Be³⁺ at 0.1 bohr from a dielectric: a lower bound from the local energy, built term by term

An electron is kept in z > 0 by a hard wall, and is at distance b from a nucleus B of charge 4, fixed on the z axis at z = 0.1. Its distance from B's mirror image A is a. The medium behind the wall gives each charge an image of −0.2 times that charge. E is the ground-state energy. In atomic units, without the constant Coulomb energy between A and B,
  H = −∇²/2 + V, with V = 4/(5a) − 4/b − 1/(20z).
A large variational calculation gives E ≈ −1.83630 (computed), and the continuum starts at −0.00125. The task is to prove a lower bound without a basis set.

Use the prolate spheroidal coordinates λ = 5(a + b) and μ = 5(a − b), and let p = λ² − μ², so that λ ≥ 1, 0 ≤ μ ≤ 1 and V = −1/(2λμ) − 32λ/p − 48μ/p. The lowest state is unique and has no nodes, so it is a function of λ and μ. With Δ = ∇²,
  |∇λ|² = 100(λ² − 1)/p, |∇μ|² = 100(1 − μ²)/p, ∇λ·∇μ = 0, Δλ = 200λ/p, Δμ = −200μ/p.

The local energy of φ = exp(−S) is
  W = Hφ/φ = V + ΔS/2 − |∇S|²/2.
For any state ψ of this form, integration by parts gives ⟨ψ|H − W|ψ⟩ = ∫|∇ψ − ψ∇φ/φ|²/2 ≥ 0, so E ≥ inf W (Barta's inequality). Here S must be finite inside the region. It may have cusps, but no kink across a surface, which would add a delta function to W. W is concave in the coefficients of S, so optimizing them is a convex problem with one constraint for each configuration, and only a few constraints are active. Adding a multiple of f to S changes W at the rate Δf/2 − ∇S·∇f. It can raise the best bound by at most its coefficient times the sum of these rates, weighted by the active constraints' Lagrange multipliers. Limits are for ε → 0⁺. Where W diverges, the constraint is that its leading coefficient is not negative, and the rates are those of that coefficient. The rates use the printed coefficients. Multipliers and optimized values are only computed. The multipliers add up to 1, apart from those where W diverges, and negligible ones are left out. “Proved” means that W ≥ the bound, with its denominators cleared, was verified rigorously for all configurations by Bernstein subdivision. Proved bounds are rounded down, and the gaps and their percentages come from the bounds and E as printed.

Start with S = αλ + βμ + γ ln(λμ), for which
  W = −50γ(λ² − 1)/(λ²p) − 50γ(1 − μ²)/(μ²p) − 1/(2λμ) + 4(25α − 8)λ/p − 4(25β + 12)μ/p − 50(γ/λ + α)²(λ² − 1)/p − 50(1 − μ²)(γ/μ + β)²/p.
With γ = −0.15, β = −0.6 and α = 0.32, E ≥ −5.2 is proved, which leaves a gap of 3.4 to the computed E.
At the optimum, the active constraints are:
  (1) λ = 1/ε + 1, μ = 1 (far away, on the axis): W → −50α², multiplier 0.83
  (2) λ = 1, μ = 0.58 (between A and B, 0.042 from B): multiplier 0.17
Constraint (1) lies on λ = 1/ε + 1, where
  W → −50α².

Each new term comes from a scan of simple ones, with constants sized from the variational wave function. Every candidate in turn is added, with all the coefficients roughly optimized, and one is picked by how much of the gap it closes, with a penalty for a long Δf. The other candidates shown are sampled afterwards, favouring those that gain, but leaving out any that beat it or nearly tie. Pairs of the candidates shown are tried too, though some may be skipped. A pair is kept only if it looks clearly better than those tried that include the term picked and have no tiny coefficient. The search also tries dropping a term that it added earlier, or changing any constant in it. These tries are reported only when they are adopted.

Round 1. About 60 candidates are tried for a term δf, including these:
  f = ln(3 + λ), Δf = (200λ/(3 + λ) − 100(λ² − 1)/(3 + λ)²)/p.
  f = μ³, Δf = 600(μ − 2μ³)/p.
  f = μ⁴/λ, Δf = 200(6μ²/λ − μ⁴/λ³ − 10μ⁴/λ)/p.
  f = 1/(3 + λ − μ), Δf = −600/((3 + λ − μ)³(λ − μ)).
  f = ln(λ), Δf = 100(1/λ² + 1)/p.
With all the coefficients optimized again:
  f | rates at (1), (2) | weighted sum | best δ | bound
  ln(3 + λ) | 0, 38 | 6.5 | 2.0 | −2.6
  μ³ | 0, 170 | 29 | 0.088 | −3.5
  μ⁴/λ | 0, 180 | 31 | 0.035 | −4.2
  1/(3 + λ − μ) | 0, −11 | −1.9 | −3.2 | −2.9
  ln(λ) | 0, 150 | 26 | 0.47 | −2.0
Keep ln(λ), so that S = αλ + βμ + γ ln(λμ) + δ ln(λ).
With δ = 0.47, γ = −0.937, β = −0.15 and α = 0.18, E ≥ −1.993 is proved, which leaves a gap of 0.16.
At the optimum, the active constraints are:
  (1) λ = 9, μ = 0.39 (0.86 from B): multiplier 0.62
  (2) λ = 8, μ = 1 (on the axis, 0.70 from B): multiplier 0.38
  (3) λ = 1 + ε, μ = 1 (at B): εW → 50α − 50β + 50δ − 40, multiplier 0.015
Constraint (2) lies on μ = 1, where
  W = −50(γ + δ)/λ² − 1/(2λ) − 4(25β − 25δ + 12)/(λ² − 1) + 4(25α − 8)λ/(λ² − 1) − 50(γ/λ + δ/λ + α)².

Round 2. About 60 candidates are tried for a term ηf, including these:
  f = ln(1.5 + μ), Δf = (100(μ² − 1)/(1.5 + μ)² − 200μ/(1.5 + μ))/p.
  f = μ/(30 + λ), Δf = (−200μ/(30 + λ) − 200λμ/(30 + λ)² + 200μ(λ² − 1)/(30 + λ)³)/p.
  f = ln(2 + μ²), Δf = (200(1 − 3μ²)/(2 + μ²) + 400(μ⁴ − μ²)/(2 + μ²)²)/p.
  f = 1/(30 + λ − μ), Δf = −6000/((30 + λ − μ)³(λ − μ)).
  f = ln(3 + λ).
  f = μ²/λ, Δf = 200(1/λ − μ²/λ³ − 3μ²/λ)/p.
  f = 1/λ, Δf = −200/(λ³p).
With all the coefficients optimized again:
  f | rates at (1), (2), (3) | weighted sum | best η | bound
  ln(1.5 + μ) | 1.0, −0.63, −20 | 0.081 | 0.51 | −1.955
  μ/(30 + λ) | 0.0573, −0.0403, −1.66 | −0.0047 | −2.9 | −1.979
  ln(2 + μ²) | 1.21, −1.06, −33.3 | −0.15 | −0.20 | −1.963
  1/(30 + λ − μ) | 0.0042, 0.00042, −0.11 | 0.0011 | 32 | −1.961
  ln(3 + λ) | −0.47, −0.36, 13 | −0.23 | −0.34 | −1.917
  μ²/λ | 0.33, −0.21, −150 | −2.1 | −0.012 | −1.971
  1/λ | 0.15, 0.19, −50 | −0.58 | −0.21 | −1.898
Keep 1/λ, so that S = αλ + βμ + γ ln(λμ) + δ ln(λ) + η/λ.
With η = −0.2, δ = 0.26, γ = −0.92, β = −0.167 and α = 0.192, E ≥ −1.901 is proved, which leaves a gap of 0.065.
At the optimum, the active constraints are:
  (1) λ = 11.1, μ = 0.39 (1.1 from B): multiplier 0.87
  (2) λ = 4.1, μ = 1 (on the axis, 0.31 from B): multiplier 0.11
  (3) λ = 2, μ = 1 (on the axis, 0.10 from B): multiplier 0.02

Round 3. About 60 candidates are tried for a term ζf, including these:
  f = 1/(5 + λ + μ), Δf = −1000/((5 + λ + μ)³(λ + μ)).
  f = λμ⁴, Δf = 600λ(2μ² − 3μ⁴)/p.
  f = 1/(10 + λ + μ), Δf = −2000/((10 + λ + μ)³(λ + μ)).
  f = 1/(10 + λ − μ), Δf = −2000/((10 + λ − μ)³(λ − μ)).
  f = ln(3 + λ − μ), Δf = (200(λ + μ)/(3 + λ − μ) + 100(μ² − λ²)/(3 + λ − μ)²)/p.
  f = ln(1.5 + μ).
The rates are left out, because not all their weighted sums are reliable.
With all the coefficients optimized again:
  f | best ζ | bound
  1/(5 + λ + μ) | 1.3 | −1.885
  λμ⁴ | −0.0010 | −1.895
  1/(10 + λ + μ) | 2.4 | −1.887
  1/(10 + λ − μ) | −3.1 | −1.883
  ln(3 + λ − μ) | 0.097 | −1.883
  ln(1.5 + μ) | 0.43 | −1.867
Keep ln(1.5 + μ), so that S = αλ + βμ + γ ln(λμ) + δ ln(λ) + η/λ + ζ ln(1.5 + μ).
With ζ = 0.43, η = −0.2, δ = 0.3, γ = −0.978, β = −0.3 and α = 0.1899, E ≥ −1.869 is proved, which leaves a gap of 0.033.
At the optimum, the active constraints are:
  (1) λ = 6.3, μ = 0.74 (0.56 from B): multiplier 0.544
  (2) λ = 20.5, μ = 0.2 (2.0 from B): multiplier 0.45
  (3) λ = 1.6, μ = 0.97 (0.063 from B): multiplier 0.006

Round 4. About 55 candidates are tried for a term κf, including these:
  f = 1/(10 + λ − μ).
  f = μ⁴, Δf = 400(3μ² − 5μ⁴)/p.
  f = λμ, Δf = 0.
  f = λμ², Δf = 200(λ − 2λμ²)/p.
  f = ln(0.5 + μ²), Δf = (200(1 − 3μ²)/(0.5 + μ²) + 400(μ⁴ − μ²)/(0.5 + μ²)²)/p.
  f = μ³.
With all the coefficients optimized again:
  f | rates at (1), (2), (3) | weighted sum | best κ | bound
  1/(10 + λ − μ) | −0.0053, 0.017, −1.4 | −0.0036 | −2.2 | −1.862
  μ⁴ | 3.4, 0.089, −180 | 0.81 | 0.00095 | −1.867
  λμ | 4.0, 20, 21 | 11 | 0.0024 | −1.845
  λμ² | 9.1, 13, −60 | 10 | 0.0013 | −1.857
  ln(0.5 + μ²) | −0.387, 1.16, −75.9 | −0.14 | −0.0074 | −1.866
  μ³ | 2.2, 0.27, −150 | 0.42 | 0.0024 | −1.867
Keep λμ, so that S = αλ + βμ + γ ln(λμ) + δ ln(λ) + η/λ + ζ ln(1.5 + μ) + κλμ.
With κ = 0.0024, ζ = 0.43, η = −0.22, δ = 0.291, γ = −0.9913, β = −0.304 and α = 0.18942, E ≥ −1.8455 is proved, which leaves a gap of 0.0092.

In all, S = 0.18942λ − 0.304μ − 0.9913 ln(λμ) + 0.291 ln(λ) − 0.22/λ + 0.43 ln(1.5 + μ) + 0.0024λμ
gives E ≥ −1.8455. The gap is 0.27% of the first one, and 0.50% of the binding energy. Optimized, all the terms give −1.8450, and leaving out one that was added earlier would give:
  without ln(λ): −2.09
  without 1/λ: −1.944
  without ln(1.5 + μ): −1.873